A massless particle in a linear potential with an exponential centre: local-energy bounds for a nonlocal operator

In the continuum in three dimensions (ħ = c = 1), H = |p| + V(r), where |p| = √(−∇²) and V = r − 10e^(−3r). Bound the lowest level E for ℓ = 0, ℓ = 1 and ℓ = 3. Gaps are relative to the kinetic energy.

Bounds are rounded outwards (lower ones down, upper ones up). Gaps come from the printed numbers.

Dividing out r^ℓ turns each sector into the radial problem in D = 3 + 2ℓ dimensions. The kernel of |p| is negative off the diagonal, so Barta's inequality survives: E ≥ inf L, with L = V + (|p|ψ)/ψ, for any positive ψ. Take ψ = z^h Q(z), with z = a²/(a² + r²), h = (D + 1)/2 and a polynomial Q. Since z^h is the Poisson kernel, |p| acts on it by a derivative in a, and further derivatives give |p|z^(h+j) = z^h Tⱼ(z)/a, with T₀ = 2hz − 1 and Tⱼ₊₁ = Tⱼ + [Tⱼ/2 − (1 − z)(hTⱼ + zTⱼ′)]/(h + j). For each number of terms, a is chosen anew and linear programs choose Q, which is rounded to integers, and interval arithmetic proves each infimum. The tables show L at a few radii, the Ritz upper bound from the same functions, and the gap between the two bounds.

For ℓ = 0, D = 3, and the recursion starts with T₀ = −1 + 4z, T₁ = −1/4 − 2z + 6z², T₂ = −1/8 − z/2 − 3z² + 8z³ and T₃ = −5/64 − z/4 − 3z²/4 − 4z³ + 10z⁴.
- a = 0.3 and Q = 1 give L = V + (−10 + 40z)/3 ≥ −1.8, tightest at r ≈ 0.77. This ψ has ⟨|p|⟩ = 5 and ⟨V⟩ ≈ −4.8233.
- a = 0.3 and Q = 3 − z give L = V + (−55 + 280z − 120z²)/(6Q) ≥ −1.5, tightest at r ≈ 0.83.
- a = 0.3 and Q = 6 − 9z + 5z² give L = V + (−175 + 1580z − 2760z² + 1600z³)/(12Q) ≥ −0.49, tightest at r ≈ 1.0.
- a = 0.3 and Q = 25 − 47z + 42z² − 12z³ give L = V + (−1405 + 14080z − 31920z² + 30720z³ − 9600z⁴)/(24Q) ≥ −0.37, tightest at r ≈ 0.23 and 1.0.
- a = 0.3 and Q = 161 − 447z + 783z² − 772z³ + 371z⁴ − 54z⁵ give L ≥ −0.149, tightest at r ≈ 0.16, 0.35 and 0.97.
terms | L(0.06) | L(0.2) | L(0.4) | L(0.8) | L(2) | lower | upper | gap | lower bound's time
1 | 1.19 | 0.61 | −1.15 | −1.80 | −1.06 | −1.8 | 0.177 | 56% | 9 ms
2 | 0.15 | 0.59 | −0.70 | −1.40 | −0.76 | −1.5 | −0.038 | 42% | 0.2 s
3 | 0.80 | −0.40 | 0.10 | −0.43 | −0.06 | −0.49 | −0.091 | 11% | 0.2 s
4 | 0.73 | −0.29 | −0.04 | −0.32 | 0.05 | −0.37 | −0.096 | 7.8% | 0.3 s
6 | 0.454 | −0.124 | −0.137 | −0.134 | 0.244 | −0.149 | −0.0975 | 1.5% | 0.3 s
With up to eight terms Ritz reaches −0.0975, which leaves a gap of 1.5% of the kinetic energy, itself about 3.51.

For ℓ = 1, D = 5, and the recursion starts with T₀ = −1 + 6z, T₁ = −1/6 − 2z + 8z², T₂ = −1/16 − 3z/8 − 3z² + 10z³ and T₃ = −1/32 − 3z/20 − 3z²/5 − 4z³ + 12z⁴.
- a = 0.5 and Q = 1 give L = V + (−2 + 12z) ≥ 0, tightest at r = 0. This ψ has ⟨|p|⟩ = 5 and ⟨V⟩ ≈ −2.5550.
- a = 0.5 and Q = 2 + z give L = V + (−13 + 60z + 48z²)/(3Q) ≥ 0.3, tightest at r ≈ 1.5.
- a = 0.6 and Q = 5 − 12z + 10z² give L = V + (−145 + 2010z − 5040z² + 4000z³)/(24Q) ≥ 1.45, tightest at r ≈ 0 and 0.50.
- a = 0.6 and Q = 4 − 6z + 5z³ give L = V + (−505 + 5640z − 8160z² − 3200z³ + 9600z⁴)/(96Q) ≥ 1.63, tightest at r ≈ 0.46 and 1.8.
- a = 0.6 and Q = 19 − 79z + 162z² − 150z³ + 42z⁴ + 12z⁵ give L ≥ 2.06, tightest at r ≈ 0.34, 0.68 and 1.9.
terms | L(0.12) | L(0.4) | L(0.8) | L(1.5) | L(4) | lower | upper | gap | lower bound's time
1 | 2.49 | 2.71 | 1.26 | 0.59 | 2.18 | 0 | 2.445 | 75% | 7 ms
2 | 2.95 | 2.68 | 1.01 | 0.35 | 2.00 | 0.3 | 2.295 | 62% | 0.3 s
3 | 3.67 | 1.83 | 2.26 | 1.94 | 3.09 | 1.45 | 2.185 | 23% | 0.3 s
4 | 3.79 | 1.76 | 2.30 | 1.76 | 2.96 | 1.63 | 2.179 | 17% | 0.4 s
6 | 3.53 | 2.11 | 2.11 | 2.12 | 3.27 | 2.06 | 2.175 | 3.5% | 0.6 s
With up to eight terms Ritz reaches 2.175, which leaves a gap of 3.5% of the kinetic energy, itself about 3.24.

For ℓ = 3, D = 9, and the recursion starts with T₀ = −1 + 10z, T₁ = −1/10 − 2z + 12z², T₂ = −1/40 − z/4 − 3z² + 14z³ and T₃ = −1/112 − z/14 − 3z²/7 − 4z³ + 16z⁴.
- a = 1 and Q = 1 give L = V + (−1 + 10z) ≥ −1, tightest at r = 0. This ψ has ⟨|p|⟩ = 9/2 and ⟨V⟩ ≈ 0.10664.
- a = 1 and Q = 1 + 169z give L = V + (−179 − 3280z + 20280z²)/(10Q) ≥ −0.2, tightest at r = 0.
- a = 1 and Q = 19 − 48z + 32z² give L = V + (−15 + 278z − 672z² + 448z³)/Q ≥ 2.9, tightest at r ≈ 0 and 0.65.
- a = 1 and Q = 14 − 21z − 16z² + 29z³ give L = V + (−1317 + 20600z − 24240z² − 38080z³ + 51968z⁴)/(112Q) ≥ 3.25, tightest at r ≈ 0, 0.69 and 2.6.
- a = 1 and Q = 177 − 1249z + 3672z² − 5352z³ + 3759z⁴ − 980z⁵ give L ≥ 3.85, tightest at r ≈ 0.67 and 2.7.
terms | L(0.4) | L(1) | L(2) | L(5) | L(10) | lower | upper | gap | lower bound's time
1 | 5.01 | 4.50 | 2.98 | 4.38 | 9.10 | −1 | 4.607 | 244% | 8 ms
2 | 5.61 | 4.30 | 1.91 | 1.33 | 2.16 | −0.2 | 4.328 | 197% | 0.2 s
3 | 6.14 | 4.50 | 3.60 | 4.69 | 9.34 | 2.9 | 4.151 | 54% | 0.5 s
4 | 6.83 | 4.53 | 3.51 | 4.62 | 9.28 | 3.25 | 4.070 | 36% | 0.5 s
6 | 7.29 | 4.21 | 3.99 | 4.99 | 9.54 | 3.85 | 4.022 | 7.5% | 1.3 s
With up to eight terms Ritz reaches 4.021, which leaves a gap of 7.4% of the kinetic energy, itself about 2.30.

The step from ℓ = 0 to ℓ = 1 is between 2.15 and 2.33.